The saturation field of the Hubbard model on the chain

Spin-½ electrons move on an infinite one-dimensional lattice. The bonds are j–(j+1). Each site has two bonds.

  H = −Σ_bonds t T_ij + Σ_sites (U/2) q_i²,

with T_ij = Σ_σ (c†_iσ c_jσ + h.c.) and q_i = n_i − 1. Here t = 1 and U = 6. There is n = 1 electron per site. A field adds −ω times the total Sᶻ. What is the least ω = ω_c at which the state with all spins up is a ground state?

Bounds are rounded outwards (lower ones down, upper ones up), and Lanczos's values of Δ up; a tiny safety margin can shift even round values. Percentages come from the printed bounds.

A lower bound on ω_c. The polarized state cannot hop, and is an eigenstate of H with energy 0 per site. If one flipped spin changes H by Δ, a dilute gas of them wins for ω < −Δ. Apply S⁻_i, summed over the cells R with phase exp(ikR) at k = π. Lanczos's recursion from this state has the diagonal elements 0, 6, 6, 6, 6 and squared couplings 8, 4, 4, 4. Two vectors give Δ = 3 − √(9 + 8) ≤ −1.1231, and further ones −1.2033, −1.2103 and −1.2110.
A larger basis has every configuration, up to translation, that H reaches in a few steps from a flip within one site. With 25 of them, the lowest Δ is about 0.000 at k = 0, −0.089 at π/6, −0.325 at π/3, −0.633 at π/2, −0.928 at 2π/3, −1.136 at 5π/6 and −1.211 at π. At k = π the proved bounds are:
steps | configurations | ω_c is at least
1 | 3 | 1.1231
2 | 5 | 1.2033
3 | 7 | 1.2103
4 | 9 | 1.2110
6 | 13 | 1.2111
Going on to 25 configurations adds nothing at this precision.
The flip can also fall apart. A hole at k = π changes H by at most 1.0000, and a distant down electron at k = 0 by at most 1.0000, which together prove nothing.

An upper bound. Spread the terms of one cell of H − ωSᶻ over equivalent places in a cluster operator h. The whole is then a positive sum of symmetric copies of h, so if all spins up is lowest in each, it is an exact ground state. The table has the least ω for which this was proved, with each type of term's total shared equally and with the shares optimized.
row | sites | bonds | equal weights | optimized | excess over 1.2111 | seconds
(a) | 0 1 | 1 | 2.001 | 2.001 | 65% | <0.1
(b) | 0 1 2 | 2 | 1.855 | 1.465 | 21% | <0.1
(c) | 0 1 2 3 | 3 | 1.731 | 1.292 | 6.7% | 0.1
(d) | 0 1 2 3 4 | 4 | 1.640 | 1.238 | 2.2% | 0.2
(e) | 0 1 2 3 4 5 | 5 | 1.575 | 1.222 | 0.90% | 0.8
(f) | 0 1 2 3 4 5 6 | 6 | 1.525 | 1.216 | 0.40% | 2

Row (a), with sites numbered from 1 as listed, has bonds 12. At ω = 2.01, take
  h = −T_12 + 3(q_1² + q_2²)/2 − 2.01(Sᶻ_1 + Sᶻ_2)/2.
All spins up has −1.005. With Sᶻ lower by ½, 1, 3/2, … the lowest levels exceed that by about 1.00, 0.005, 2.01, 2.01. So ω_c ≤ 2.01. The table's 2.001 has a separate certificate, not shown, with less rounded coefficients.

Row (b) has bonds 12 23. At ω = 1.47, take
  h = −(T_12 + T_23)/2 + 0.634(q_1² + q_3²)/2 + 2.366 q_2² − 0.736(Sᶻ_1 + Sᶻ_3)/2 − 0.734 Sᶻ_2.
All spins up has −0.735. The levels exceed that by about 0.30, 0.002, 0.37, 0.31, 1.37, 1.47. So ω_c ≤ 1.47. The table's 1.465 has a separate certificate.

Row (c) has bonds 12 23 34. At ω = 1.3, take
  h = −0.5(T_12 + T_34)/2 − 0.5 T_23 + 0.113(q_1² + q_4²)/2 + 2.887(q_2² + q_3²)/2 − 0.327(Sᶻ_1 + Sᶻ_4)/2 − 0.973(Sᶻ_2 + Sᶻ_3)/2.
All spins up has −0.65. The levels exceed that by about 0.08, 0.002, 0.09, 0.09, 0.34, 0.42, 1.20, 1.30. So ω_c ≤ 1.3. The table's 1.292 has a separate certificate.

Row (d) has bonds 12 23 34 45. At ω = 1.24, take
  h = −0.278(T_12 + T_45)/2 − 0.722(T_23 + T_34)/2 + 0.003(q_1² + q_5²)/2 + 1.662(q_2² + q_4²)/2 + 1.335 q_3² − 0.175(Sᶻ_1 + Sᶻ_5)/2 − 0.62(Sᶻ_2 + Sᶻ_4)/2 − 0.445 Sᶻ_3.
All spins up has −0.62. The levels exceed that by about 0.02, 0.0005, 0.03, 0.03, 0.11, 0.16, 0.42, 0.49, 1.16, 1.24. So ω_c ≤ 1.24. The table's 1.238 has a separate certificate.

Row (f) is best, and equal weights reach only 1.525. Result: 1.2111 ≤ ω_c ≤ 1.216. So no larger complex can lie more than 0.0049 per flip below the best of the trial states. The upper bound comes from row (f), by a separate certificate that is not shown.